Exactly solvable pieces for the SU(3) Heisenberg model on the square-octagon lattice, J = (1, 2/3)

SU(3) spins, each with three colours, sit on the infinite square-octagon lattice (4.8²). Its 2D cell has four sites (A1 to A4), and A4(0,−1) is A4 shifted by (0,−1) cells. Each cell's six bonds form two symmetry classes:
class 1, J₁ = 1: A1–A2, A1–A3, A2–A4, A3–A4 (making squares)
class 2, J₂ = 2/3: A1–A4(0,−1), A2–A3(1,0) (making dimers)
H = Σ J Pᵢⱼ counts each bond once, and Pᵢⱼ swaps two sites' colours. Bound the ground-state energy per site, e.

Decimal bounds are rounded outwards (lower ones down, upper ones up). Gaps and percentages come from the printed numbers.

Let pₖ be the mean of ⟨P⟩ over class k. The classes have 1 and 1/2 bonds per site, so e = p₁ + (1/3)p₂. An operator inequality on a small piece, averaged over its symmetry copies, constrains p₁ and p₂ in any state. Minimizing e under such constraints gives a lower bound. A piece's sites are numbered as listed. The sum C of all swaps within a set equals Σ (column − row) over the boxes of its Young diagram, which has at most three rows, and subsets' diagrams combine by the Littlewood–Richardson rule. Diagrams are given by row lengths, in the order of the C terms.

Single bonds allow −1 ≤ p₁, p₂ ≤ 1, so e ≥ −4/3, with the optimum p = (−1, −1).

Stars.
(a) On the three-arm star {A1, A2, A3, A4(0,−1)}, P₁₂+P₁₃+P₁₄ = C(1…4) − C(2…4) has minimum −2, at [2,1,1] [2,1] (C = −2, 0), and next −1, at [3,1] [3] (C = 2, 3). Its bonds 1–2, 1–3 (class 1) and 1–4 (class 2) give 2p₁ + p₂ ≥ −2, which the last optimum's −3 violates.
By p₁ ≥ −1 and (a), e = (1/3)p₁ + (1/3)(2p₁ + p₂) ≥ −1/3 − 2/3 = −1, now at p = (−1, 0).

Complete multipartite pieces.
(b) On the square {A1, A4, A2, A3} (opposite corners first), P₁₃+P₁₄+P₂₃+P₂₄ = C(1…4) − C(3,4) − C(1,2) has minimum −2, at [2,1,1] [2] [1,1] (C = −2, 1, −1) and [2,2] [2] [2] (C = 0, 1, 1), up to swapping like groups of sites, and next 0, for example at [2,1,1] [1,1] [1,1] (C = −2, −1, −1). Its four bonds of class 1 give 4p₁ ≥ −2, which the last optimum's −4 violates.
By (a) and (b), e = (1/3)(2p₁ + p₂) + (1/12)(4p₁) ≥ −2/3 − 1/6 = −5/6, now at p = (−1/2, −1).

Trial states give upper bounds.
A group of n sites, antisymmetrized in n colours, has P = −1 inside. Between groups of n and m sites with s colours in common, ⟨P⟩ = s/(nm).
Colour {A1, A2} with 1,2 and {A3, A4} with 1,3, and repeat in every cell. Then p₁ = (2 × (−1) + 2 × 1/4)/4 = −3/8 and p₂ = 1/4, so e ≤ −7/24 < −0.2916.
Colour {A1, A3(0,−1), A4(0,−1)} with 1,2,3, {A2, A3, A4} with 1,2,3, {A1(0,1), A2(0,1), A3(0,1)} with 1,2,3 and {A4(0,1), A1(0,2), A2(0,2)} with 1,2,3, and repeat by (1,1) and (1,−2). Then p₁ = (6 × (−1) + 6 × 1/3)/12 = −1/3 and p₂ = (2 × (−1) + 4 × 1/3)/6 = −1/9, so e ≤ −10/27 < −0.3703.
Random colours have e = 4/9, and the second state gains 22/27 on that.

Each row keeps the pieces above it, except in the last column. Gaps run from the exact fractions above to the −10/27 of the second state, relative to that gain.
pieces added | inequalities kept for these pieces (the strongest for each left side) | e ≥ | gap | e ≥ from these and single bonds
single bonds | 4 | −1.3334 | 118% | −1.3334
stars | 3 | −1.0000 | 77% | −1.0000
complete multipartite pieces | 1 | −0.8334 | 57% | −0.8334
The last column also rests on:
  for complete multipartite pieces, e = (1/3)p₂ + (1/4)(4p₁) ≥ −1/3 − 1/2 = −5/6
Of the inequalities kept in all rows together, two aren't printed above, as no bound in the table needs them.

So −0.8334 ≤ e ≤ −0.3703. The second state leaves slack 11/9 in (a) and 2/3 in (b). Multiplied by 1/3 and 1/12, that is 88% and 12% of the gap of 25/54. With e ≤ −10/27, the inequalities above force −0.500 ≤ p₁ ≤ −0.037; p₂ ≤ 0.389. Separable pairs have p₁ ≥ 0, so there are entangled bonds in class 1.

With unweighted pieces alone, the bound depends on the number of colours as follows:
colours | inequalities that decide | e ≥
2 | 2p₁ ≥ −1 (two-arm star); 2p₁ + p₂ ≥ −1 (three-arm star) | −1/2
3 | 2p₁ + p₂ ≥ −2 (three-arm star); 4p₁ ≥ −2 (square) | −5/6
4, 5, 6 or 8 | p₁ ≥ −1 (bond); p₂ ≥ −1 (bond) | −4/3